Weighted clusters for the spin-1/2 ring-exchange model on the martini lattice with centred nonagons, J = (1, 0.3, 1, 0.8), K = −0.2

Spins 1/2 sit on the infinite martini lattice with centred nonagons. Its 2D cell has five sites (A, B, C1 to C3), and C1(−1,1) is C1 shifted by (−1,1) cells. Each cell's 15 bonds form four symmetry classes:
class 1, J₁ = 1: C1–C2, C1–C3, C2–C3 (making triangles)
class 2, J₂ = 0.3: B–C1(−1,1), B–C2(−1,0), B–C3 (making three-arm stars)
class 3, J₃ = 1: A–C1, A–C1(−1,0), A–C2(−1,0), A–C2(0,−1), A–C3, A–C3(0,−1) (spokes, making a connected net)
class 4, J₄ = 0.8: A–B, A–B(0,−1), A–B(1,−1) (spokes, making a connected net)
H = Σ J Sᵢ·Sⱼ + K Σ R counts each bond once, with K = −0.2 and ħ = 1. Each cell has a term R on the rings A–B(0,−1)–C1(−1,0)–C2(−1,0), A–B(0,−1)–C3(0,−1)–C2(0,−1), A–B–C2(−1,0)–C1(−1,0), A–B–C3–C1, A–B(1,−1)–C1–C3 and A–B(1,−1)–C2(0,−1)–C3(0,−1). It is the cyclic permutation of the four spins plus its inverse. Bound the ground-state energy per site, e.

Bounds are rounded outwards (lower ones down, upper ones up), and a tiny safety margin can shift even round values. Unless stated otherwise, gaps and percentages come from the printed numbers.

Let c₁, c₂, c₃, c₄ be the means of ⟨S·S⟩ over each class and r that of ⟨R⟩ over the rings. Then e = 0.6 c₁ + 0.18 c₂ + 1.2 c₃ + 0.48 c₄ − 0.24 r. One bond has S·S = −3/4, 1/4 at total spin 0, 1, with levels −0.75, 0.25 in classes 1 and 3; −0.225, 0.075 in class 2; −0.6, 0.2 in class 4. R lies between −2 and 2. Term by term, e ≥ −(9/5) × 0.75 − (3/5) × 0.225 − (3/5) × 0.6 − (6/5) × 0.4 = −2.3250.

Any state bounds e from above. These repeat a unit along the given cell vectors, perhaps with commuting or disjoint gates on top, so that interval arithmetic can evaluate them on the infinite lattice.
optimized unit | repeated by | e ≤
20 unentangled spins | (2,0) (0,2) | −0.2939
one 15-site cluster | (1,1) (1,−2) | −0.4475
one 15-site cluster joined by three 4-site gates | (1,1) (1,−2) | −0.4589

For Anderson's cluster bound, spread one cell's total couplings, 3 for c₁, 0.9 for c₂, 6 for c₃, 2.4 for c₄ and −1.2 for r, over the matching terms in a cluster, to make an operator W. Averaged over its symmetry copies, ⟨W⟩ = 5e in the ground state, so e ≥ λ/5 for its lowest eigenvalue λ. The weights can be tuned, and other terms added with weights that cancel over equivalent places, since neither changes that average. These are five of 46 clusters tried with tuned weights, each the best trade-off of bound and simplicity in its size range, except V, picked as a weaker contrast:
I, C1 with its five neighbours: C1, B(1,−1), A, A(1,0), C2, C3
II, C1 with four of its five neighbours and three further sites: C1, C2, C3, A(0,1), A, A(1,0), B, B(1,0)
III, a triangle with eight of its ten neighbours: A, C1, C3, C2, B(0,−1), B, B(1,−1), C2(−1,0), C2(0,−1), C1(−1,0), C3(0,−1)
IV, a triangle with its ten neighbours: A, C1, C3, C2, B(0,−1), B, B(1,−1), A(1,0), A(0,1), C2(−1,0), C2(0,−1), C1(−1,0), C3(0,−1)
V, B with its six neighbours and six further sites: B, C3, C2(−1,0), C1(−1,1), A, A(0,1), A(−1,1), C1, C2, C1(−1,0), C3(−1,0), C2(−1,1), C3(−1,1)

The table has certified lower bounds on e, with the number of free weights in brackets. The gap is from a row's best bound to the best trial state's energy, relative to 0.3989, that state's depth below the infinite-temperature energy −0.06.
cluster | sites | bonds by class | equal weights | tuned weights | added pair terms | added four-site terms | gap | seconds
I | 6 | 3+1+4+2 | −1.0159 | −0.7030 (2) | none free | −0.7030 (3) | 61% | <0.1
II | 8 | 3+2+6+4 | −0.7590 | −0.6462 (5) | −0.6367 (8) | −0.6214 (51) | 41% | 0.3
III | 11 | 5+6+6+3 | −0.6495 | −0.5918 (9) | −0.5512 (19) | not run | 23% | 0.5
IV | 13 | 5+6+10+5 | −0.7254 | −0.5613 (13) | −0.5399 (25) | not run | 20% | 3
V | 13 | 9+3+12+3 | −0.6649 | −0.6034 (2) | none free | −0.6034 (3) | 36% | 1
On IV, tuned weights close 62% of the gap from −0.7254 and added pair terms 8.0%. The 11 sites of III beat the 13 of V by 0.0522.

Number the sites of IV from 1 to 13. Each row's terms share its weight evenly.
for | terms | equal weight | mean in a ground state of that W | tuned weight
c₁ | 2–3 | 0.6 | −0.505 | 1.07
c₁ | 2–4, 3–4 | 1.2 | −0.091 | 1.64
c₁ | 10–12, 11–13 | 1.2 | −0.680 | 0.29
c₂ | 2–7, 3–6 | 0.3 | −0.133 | 0.34
c₂ | 5–12, 5–13 | 0.3 | −0.156 | 0.26
c₂ | 6–10, 7–11 | 0.3 | −0.094 | 0.3
c₃ | 1–2, 1–3 | 1.2 | −0.020 | 2.38
c₃ | 1–10, 1–11 | 1.2 | −0.065 | 1.49
c₃ | 1–12, 1–13 | 1.2 | 0.003 | 1.38
c₃ | 2–8, 3–9 | 1.2 | −0.178 | 0.79
c₃ | 4–8, 4–9 | 1.2 | −0.394 | −0.04
c₄ | 1–5 | 0.48 | −0.398 | 0.71
c₄ | 1–6, 1–7 | 0.96 | −0.302 | 1.5
c₄ | 6–9, 7–8 | 0.96 | −0.352 | 0.19
r | 1–6–3–2, 1–7–2–3 | −0.3 | 0.486 | −0.48
r | 1–5–12–10, 1–5–13–11 | −0.3 | 0.813 | −0.19
r | 1–6–10–12, 1–7–11–13 | −0.3 | 0.479 | −0.26
r | 8–7–2–4, 9–6–3–4 | −0.3 | 0.481 | −0.27
Equal weights let c₃ be −0.394 on 4–8 but 0.003 on the equivalent 1–12. Tuning gives these two terms the weights −0.020 and 0.69, and both means become −0.147 in a mixture of the tuned W's lowest states. For total Sᶻ = 1/2, 3/2, 5/2, 7/2, 9/2, W's lowest levels are −2.8067, −2.8067, −2.7821, −2.7286, −2.5780, and no other sector goes below the least of them. With these rounded weights, interval Cholesky factorization proves W ≥ −2.8067, so e ≥ −0.5614. The table's −0.5613 comes from a separate certificate, with the weights tuned to seven decimals.

That optimum still tells apart operators that the lattice makes equivalent. Added terms equalize the sets (a), (b) and (c) in turn, each the best of up to four tried, using five of the twelve further free weights.
set | added terms | mean just before its turn | weight
(a) | S·S on 2–6, 3–7 | 0.115 | −0.466
(a) | S·S on 4–6, 4–7 | 0.042 | −0.768
(a) | S·S on 5–10, 5–11 | 0.209 | 0.59
(a) | S·S on 6–12, 7–13 | 0.171 | 0.644
(b) | S·S on 1–8, 1–9 | 0.118 | 0.067
(b) | S·S on 8–9 | −0.025 | −0.067
(c) | S·S on 1–4 | 0.034 | 0.187
(c) | S·S on 2–9, 3–8 | −0.019 | −0.187
The 18 earlier weights are now 0.897, 1.894, 0.209, 0.465, 0.152, 0.283, 2.316, 1.685, 1.497, 0.56, −0.058, 0.69, 1.552, 0.158, −0.399, −0.297, −0.365, −0.139. With this rounding, W ≥ −2.7093, so e ≥ −0.5419, a gain of 0.0195. With unrounded weights, the three steps bring 92%, 3% and 5% of the gain. The table's −0.5399 comes from a separate certificate, with all 25 free weights tuned to seven decimals.

The best lower bound is the table's entry for IV with added pair terms, whose certificate isn't printed. So −0.5399 ≤ e ≤ −0.4589, which is 0.1650 to 0.2460 below the unentangled state's −0.2939. Diagonalizing 20 sites with periods (2,0) (0,2) gives an uncertified −0.4830.
uncertified mean | optimum of cluster IV | best trial state | difference × coefficient in e
c₁ | −0.2240 | −0.2288 | −0.0029
c₂ | −0.1486 | −0.0051 | 0.0258
c₃ | −0.1448 | −0.1351 | 0.0116
c₄ | −0.2019 | −0.2464 | −0.0214
r | 0.4503 | 0.1683 | 0.0677
The last column adds up to 0.0808, which differs from cluster IV's gap of 0.0810 owing to rounding.

Retuning cluster IV, without added terms, at other values of K gives these bounds, beside some of its uncertified means:
K | e ≥ | r
−0.8 | −1.3051 | 2.00
−0.6 | −0.8756 | 0.91
−0.4 | −0.6923 | 0.62
0 | −0.4850 | 0.06
0.2 | −0.5949 | −0.95
0.6 | −1.1100 | −1.11
Used as a trial state at another K, the original ground state has energy e + (1.2 r)(K + 0.2), which can't be below that row's bound. Since e ≤ −0.4589, K = 0 gives r ≥ (−0.4850 + 0.4589)/0.24 ≥ −0.109 and K = −0.6 gives r ≤ (−0.8756 + 0.4589)/(−0.48) ≤ 0.869.